Which excitation classes a density-matrix bound needs: bismuthine (BiH₃) with Bi–H at 2.6 Å, (8e, 7o)

The model geometry is C3v, with these bond lengths in Å: each Bi–H 1.80. Angle: H1–Bi–H2 90°. From there Bi–H1, Bi–H2 and Bi–H3 are set to 2.6 Å, the pieces moving rigidly. H is the Coulomb Hamiltonian of 8 electrons in the 7 natural orbitals of a ¹A′ CASSCF/def2-SVP (core potential on Bi) solution, with 9 inner orbitals (6 a′, 3 a″) kept full. This finite model is defined by its integrals in double precision, and its lower bounds say nothing about the continuum.

Orbitals (Cs labels; main atomic weights):
1 (a′): Bi 6s
2 (a′): σ(Bi–H); Bi 6p 49%, H 1s 49%
3 (a′): σ(Bi–H1); Bi 6p 46%, H1 1s 35%
4 (a″): σ(Bi–H2, Bi–H3); H2/H3 1s 53%, Bi 6p 46%
5 (a′): σ*(Bi–H1); Bi 6p 53%, H1 1s 31%
6 (a″): σ*(Bi–H2, Bi–H3); Bi 6p 53%, H2/H3 1s 47%
7 (a′): σ*(Bi–H); Bi 6p 49%, H 1s 48%

The determinant Φ with occupations |2222000⟩ lies at −215.0315 hartree. E is H's lowest singlet eigenvalue, in millihartree (mEh) from there, and −E will be called the correlation energy. If operators are sorted by whether each index is filled or empty in Φ, which classes tighten the lower bound?

Energy bounds are rounded outwards (lower ones down, upper ones up). The gaps and percentages that follow come from the printed numbers.

⟨H⟩ is linear in the one- and two-electron density matrices (the moments), so its minimum under conditions that every state obeys is a lower bound, here certified in interval arithmetic. The minimizing moments are called the optimum. With annihilators a, occupations n = a†a and their total N, ⟨B†B⟩ ≥ 0 for any linear combination B of monomials aa (D), a†a† (Q) or a†a (G). For aaa (T1) or a†aa (T2), the three-electron terms cancel in ⟨B†B + BB†⟩ ≥ 0. The moments are spin-invariant, and obey the sum rules ⟨X(N − 8)⟩ = ⟨XS_z⟩ = 0 for X = 1 or a†a.

Full CI (260 ¹A′ functions) gives a state Ψ with the leading weights |2222000⟩ 0.704, |2112101⟩ 0.045, |2121011⟩ 0.045, |2202200⟩ 0.033, |2220020⟩ 0.033, |2211110⟩ 0.021 and occupations 1.997, 1.785, 1.780, 1.780, 0.221, 0.221, 0.216. Ψ proves E ≤ −147.2403 and is numerically exact, so a lower bound's gap to that is its own slack. DQG gives E ≥ −153.22 in 0.1 s, a gap of 5.9797 mEh, or 4.1% of the correlation energy.

Write o for an annihilator on the filled orbitals 1, 2, 3 and 4, and v for one on the empty 5, 6 and 7. The column Φ has ⟨B†B⟩, or ⟨B†B + BB†⟩, in Φ for a monomial B on distinct spin orbitals. Moments are uncertified. Barring one class of monomials from the B of DQG gives:
class | monomials | Φ | E ≥ without it | factor on the gap
oo (D) | C(8,2) = 28 | 1 | −154.51 | ×1.22
ov (D) | 8×6 = 48 | 0 | −153.84 | ×1.10
vv (D) | C(6,2) = 15 | 0 | −154.84 | ×1.27
o†o† (Q) | C(8,2) = 28 | 0 | −173.3 | ×4.36
o†v† (Q) | 8×6 = 48 | 0 | −160.98 | ×2.30
v†v† (Q) | C(6,2) = 15 | 1 | −168.9 | ×3.62
o†o (G) | 8×8 = 64 | 0 | −165.85 | ×3.11
o†v (G) | 8×6 = 48 | 0 | −262.2 | ×19.2
v†o (G) | 6×8 = 48 | 1 | −260.8 | ×19.0
v†v (G) | 6×6 = 36 | 0 | −163.13 | ×2.66

Without vv, the optimum violates D, for example on orbitals 2 [σ(Bi–H)] and 7 [σ*(Bi–H)]. Take B₁ = a₂↓a₂↑ and B₂ = a₇↓a₇↑.
rounded mean of | Ψ | optimum
B₁†B₁ = n₂↑n₂↓ | 0.830 | 0.846
B₂†B₂ = n₇↑n₇↓ | 0.046 | 0.022
B₁†B₂ = a†₂↑a†₂↓a₇↓a₇↑ | −0.149 | −0.203
In the last column the cross term's size exceeds the Cauchy–Schwarz limit √(0.846×0.022) = 0.136. For B = B₁ + 3B₂, ⟨B†B⟩ = 0.846 + 9×0.022 − 6×0.203 = −0.174, against 0.350 in Ψ.

Without o†o†, the optimum violates Q, for example on orbitals 1 [Bi 6s], 3 [σ(Bi–H1)] and 5 [σ*(Bi–H1)]. Take B₁ = a†₅↑a†₅↓, B₂ = a†₃↑a†₃↓ and B₃ = a†₁↑a†₁↓.
rounded mean of | Ψ | optimum
B₁†B₁ = (1−n₅↑)(1−n₅↓) = 1 − n₅↑ − n₅↓ + n₅↑n₅↓ | 0.841 | 0.828
B₂†B₂ = (1−n₃↑)(1−n₃↓) = 1 − n₃↑ − n₃↓ + n₃↑n₃↓ | 0.061 | 0.060
B₃†B₃ = (1−n₁↑)(1−n₁↓) = 1 − n₁↑ − n₁↓ + n₁↑n₁↓ | 0.001 | 0.018
B₁†B₂ = a₅↓a₅↑a†₃↑a†₃↓ = a†₃↑a†₃↓a₅↓a₅↑ | −0.191 | −0.236
B₁†B₃ = a₅↓a₅↑a†₁↑a†₁↓ = a†₁↑a†₁↓a₅↓a₅↑ | −0.019 | −0.114
B₂†B₃ = a₃↓a₃↑a†₁↑a†₁↓ = a†₁↑a†₁↓a₃↓a₃↑ | 0.007 | −0.024
For B = B₁ + 2B₂ + 2B₃, the last column gives ⟨B†B⟩ = 0.828 + 4×0.060 + 4×0.018 − 4×0.236 − 4×0.114 − 8×0.024 = −0.452, against 0.305 in Ψ.

Without o†v, the optimum violates G, for example on orbitals 2 [σ(Bi–H)], 3 [σ(Bi–H1)], 5 [σ*(Bi–H1)] and 7 [σ*(Bi–H)]. Take B₁ = a†₅↑a₃↑, B₂ = a†₂↑a₇↑ and B₃ = a†₂↓a₇↓.
rounded mean of | Ψ | optimum
B₁†B₁ = n₃↑(1−n₅↑) = n₃↑ − n₃↑n₅↑ | 0.849 | 0.830
B₂†B₂ = (1−n₂↑)n₇↑ = n₇↑ − n₂↑n₇↑ | 0.056 | 0.164
B₃†B₃ = (1−n₂↓)n₇↓ = n₇↓ − n₂↓n₇↓ | 0.056 | 0.164
B₁†B₂ = a†₃↑a₅↑a†₂↑a₇↑ = −a†₂↑a†₃↑a₇↑a₅↑ | −0.014 | 0.368
B₁†B₃ = a†₃↑a₅↑a†₂↓a₇↓ = −a†₂↓a†₃↑a₇↓a₅↑ | 0.105 | 0.369
B₂†B₃ = a†₇↑a₂↑a†₂↓a₇↓ = −a†₂↓a†₇↑a₇↓a₂↑ | −0.006 | −0.001
For B = B₁ − B₂ − B₃, the last column gives ⟨B†B⟩ = 0.830 + 0.164 + 0.164 − 2×0.368 − 2×0.369 − 2×0.001 = −0.318, against 0.767 in Ψ.

Now add one three-index class to DQG. An eigenvalue is the least value of a condition's mean square over B with coefficients of norm 1, here at the DQG optimum (– if above −10⁻⁵).
class | monomials | Φ | eigenvalue | E ≥ | gap closed
ooo (T1) | C(8,3) = 56 | 1 | – | −153.22 | 0%
oov (T1) | C(8,2)×6 = 168 | 0 | −0.015 | −151.09 | 36%
ovv (T1) | 8×C(6,2) = 120 | 0 | −0.018 | −151.45 | 30%
vvv (T1) | C(6,3) = 20 | 1 | – | −153.22 | 0%
o†oo (T2) | 8×C(8,2) = 224 | 0 | −0.0012 | −152.97 | 4.2%
o†ov (T2) | 8×8×6 = 384 | 0 | −0.018 | −150.72 | 42%
o†vv (T2) | 8×C(6,2) = 120 | 1 | – | −153.22 | 0%
v†oo (T2) | 6×C(8,2) = 168 | 1 | – | −153.22 | 0%
v†ov (T2) | 6×8×6 = 288 | 0 | −0.021 | −150.92 | 38%
v†vv (T2) | 6×C(6,2) = 90 | 0 | −0.0030 | −153.19 | 0.5%

Within o†ov, the DQG optimum violates T2, for example on orbitals 2 [σ(Bi–H)], 3 [σ(Bi–H1)], 4 [σ(Bi–H2, Bi–H3)], 5 [σ*(Bi–H1)], 6 [σ*(Bi–H2, Bi–H3)] and 7 [σ*(Bi–H)]. Take B₁ = a†₃↓a₅↑a₃↑, B₂ = a†₃↓a₇↑a₂↑ and B₃ = a†₃↓a₆↑a₄↑ (braces are anticommutators).
rounded mean of | Ψ | DQG
{B₁†, B₁} = n₃↑(1−n₃↓)n₅↑ + (1−n₃↑)n₃↓(1−n₅↑) = n₃↓ − n₃↑n₃↓ + n₃↑n₅↑ − n₃↓n₅↑ | 0.0535 | 0.0529
{B₂†, B₂} = n₂↑(1−n₃↓)n₇↑ + (1−n₂↑)n₃↓(1−n₇↑) | 0.0441 | 0.0305
{B₃†, B₃} = (1−n₃↓)n₄↑n₆↑ + n₃↓(1−n₄↑)(1−n₆↑) | 0.0348 | 0.0150
{B₁†, B₂} = [(1−n₃↓) + n₃↓]a†₃↑a†₅↑a₇↑a₂↑ = a†₃↑a†₅↑a₇↑a₂↑ | 0.0243 | 0.0214
{B₁†, B₃} = [(1−n₃↓) + n₃↓]a†₃↑a†₅↑a₆↑a₄↑ = a†₃↑a†₅↑a₆↑a₄↑ | −0.0123 | −0.0056
{B₂†, B₃} = [(1−n₃↓) + n₃↓]a†₂↑a†₇↑a₆↑a₄↑ = a†₂↑a†₇↑a₆↑a₄↑ | 0.0243 | 0.0214
For B = B₁ − 2B₂ + 2B₃, the last column gives ⟨B†B + BB†⟩ = 0.0529 + 4×0.0305 + 4×0.0150 − 4×0.0214 − 4×0.0056 − 8×0.0214 = −0.0443, against 0.0283 in Ψ. Alone, this 3×3 block gives E ≥ −153.18, closing 0.7% of the gap.

Two classes in the same B also bring their cross terms. The best six of the 21 pairs within T1 or T2:
pair | their separate shares | E ≥ | gap closed
o†ov with v†ov | 42% and 38% | −149.64 | 60%
o†oo with v†ov | 4.2% and 38% | −150.13 | 52%
o†oo with o†ov | 4.2% and 42% | −150.13 | 52%
oov with ovv | 36% and 30% | −150.16 | 51%
o†ov with v†oo | 42% and 0% | −150.21 | 50%
o†ov with v†vv | 42% and 0.5% | −150.36 | 48%

Across o†ov and v†ov, the DQG optimum violates T2, for example on orbitals 2 [σ(Bi–H)], 3 [σ(Bi–H1)], 4 [σ(Bi–H2, Bi–H3)], 5 [σ*(Bi–H1)], 6 [σ*(Bi–H2, Bi–H3)] and 7 [σ*(Bi–H)]. Take B₁ = a†₅↓a₅↑a₂↑, B₂ = a†₃↓a₇↑a₂↑ and B₃ = a†₃↓a₆↑a₄↑, with {B₁†, B₃} = 0.
rounded mean of | Ψ | DQG
{B₁†, B₁} = n₂↑n₅↑(1−n₅↓) + (1−n₂↑)(1−n₅↑)n₅↓ = n₅↓ + n₂↑n₅↑ − n₂↑n₅↓ − n₅↑n₅↓ | 0.04531 | 0.04348
{B₂†, B₂} = n₂↑(1−n₃↓)n₇↑ + (1−n₂↑)n₃↓(1−n₇↑) | 0.04415 | 0.03052
{B₃†, B₃} = (1−n₃↓)n₄↑n₆↑ + n₃↓(1−n₄↑)(1−n₆↑) | 0.03485 | 0.01500
{B₁†, B₂} = −[n₂↑ + (1−n₂↑)]a†₃↓a†₅↑a₇↑a₅↓ = −a†₃↓a†₅↑a₇↑a₅↓ | 0.00013 | −0.00386
{B₂†, B₃} = [(1−n₃↓) + n₃↓]a†₂↑a†₇↑a₆↑a₄↑ = a†₂↑a†₇↑a₆↑a₄↑ | 0.02429 | 0.02136
For B = B₁ + 8B₂ − 11B₃, the last column gives ⟨B†B + BB†⟩ = 0.04348 + 64×0.03052 + 121×0.01500 − 16×0.00386 − 176×0.02136 = −0.00936, against 2.81480 in Ψ. Alone, this 3×3 block gains next to nothing.

Across o†oo and v†ov, the DQG optimum violates T2, for example on orbitals 3 [σ(Bi–H1)], 4 [σ(Bi–H2, Bi–H3)], 5 [σ*(Bi–H1)] and 6 [σ*(Bi–H2, Bi–H3)]. Take B₁ = a†₃↓a₄↓a₄↑, B₂ = a†₅↑a₆↑a₄↑ and B₃ = a†₅↓a₆↓a₄↑.
rounded mean of | Ψ | DQG
{B₁†, B₁} = (1−n₃↓)n₄↑n₄↓ + n₃↓(1−n₄↑)(1−n₄↓) = n₃↓ − n₃↓n₄↑ − n₃↓n₄↓ + n₄↑n₄↓ | 0.1309 | 0.1245
{B₂†, B₂} = n₄↑(1−n₅↑)n₆↑ + (1−n₄↑)n₅↑(1−n₆↑) | 0.0548 | 0.0382
{B₃†, B₃} = n₄↑(1−n₅↓)n₆↓ + (1−n₄↑)n₅↓(1−n₆↓) | 0.0475 | 0.0236
{B₁†, B₂} = [n₄↑ + (1−n₄↑)]a†₄↓a†₅↑a₆↑a₃↓ = a†₄↓a†₅↑a₆↑a₃↓ | −0.0402 | −0.0619
{B₁†, B₃} = [n₄↑ + (1−n₄↑)]a†₄↓a†₅↓a₆↓a₃↓ = a†₄↓a†₅↓a₆↓a₃↓ | −0.0317 | −0.0468
{B₂†, B₃} = −[n₄↑ + (1−n₄↑)]a†₅↓a†₆↑a₆↓a₅↑ = −a†₅↓a†₆↑a₆↓a₅↑ | 0.0170 | 0.0134
For B = B₁ + B₂ + B₃, the last column gives ⟨B†B + BB†⟩ = 0.1245 + 0.0382 + 0.0236 − 2×0.0619 − 2×0.0468 + 2×0.0134 = −0.0043, against 0.1234 in Ψ. Alone, this 3×3 block gains next to nothing.

From the best pair, classes are added according to the eigenvalue that they expose at the last optimum.
added | eigenvalue | spin-adapted operators | E ≥ | gap over −E | DQG gap closed | seconds
o†ov, v†ov | −0.021 | 252 | −149.64 | 1.6% | 60% | 0.3
v†oo | −0.0026 | 318 | −149.140 | 1.3% | 68% | 0.4
v†vv | −0.0021 | 354 | −148.295 | 0.72% | 82% | 0.5
o†oo | −0.0012 | 442 | −147.607 | 0.25% | 94% | 0.9
o†vv | −0.00033 | 490 | −147.4154 | 0.12% | 97% | 1.0
ooo, oov, ovv, vvv | not calculated | 637 | −147.4133 | 0.12% | 97% | 1.4

With 40% of the operators, o†ov and v†ov bring 62% of what all of T1 and T2 bring.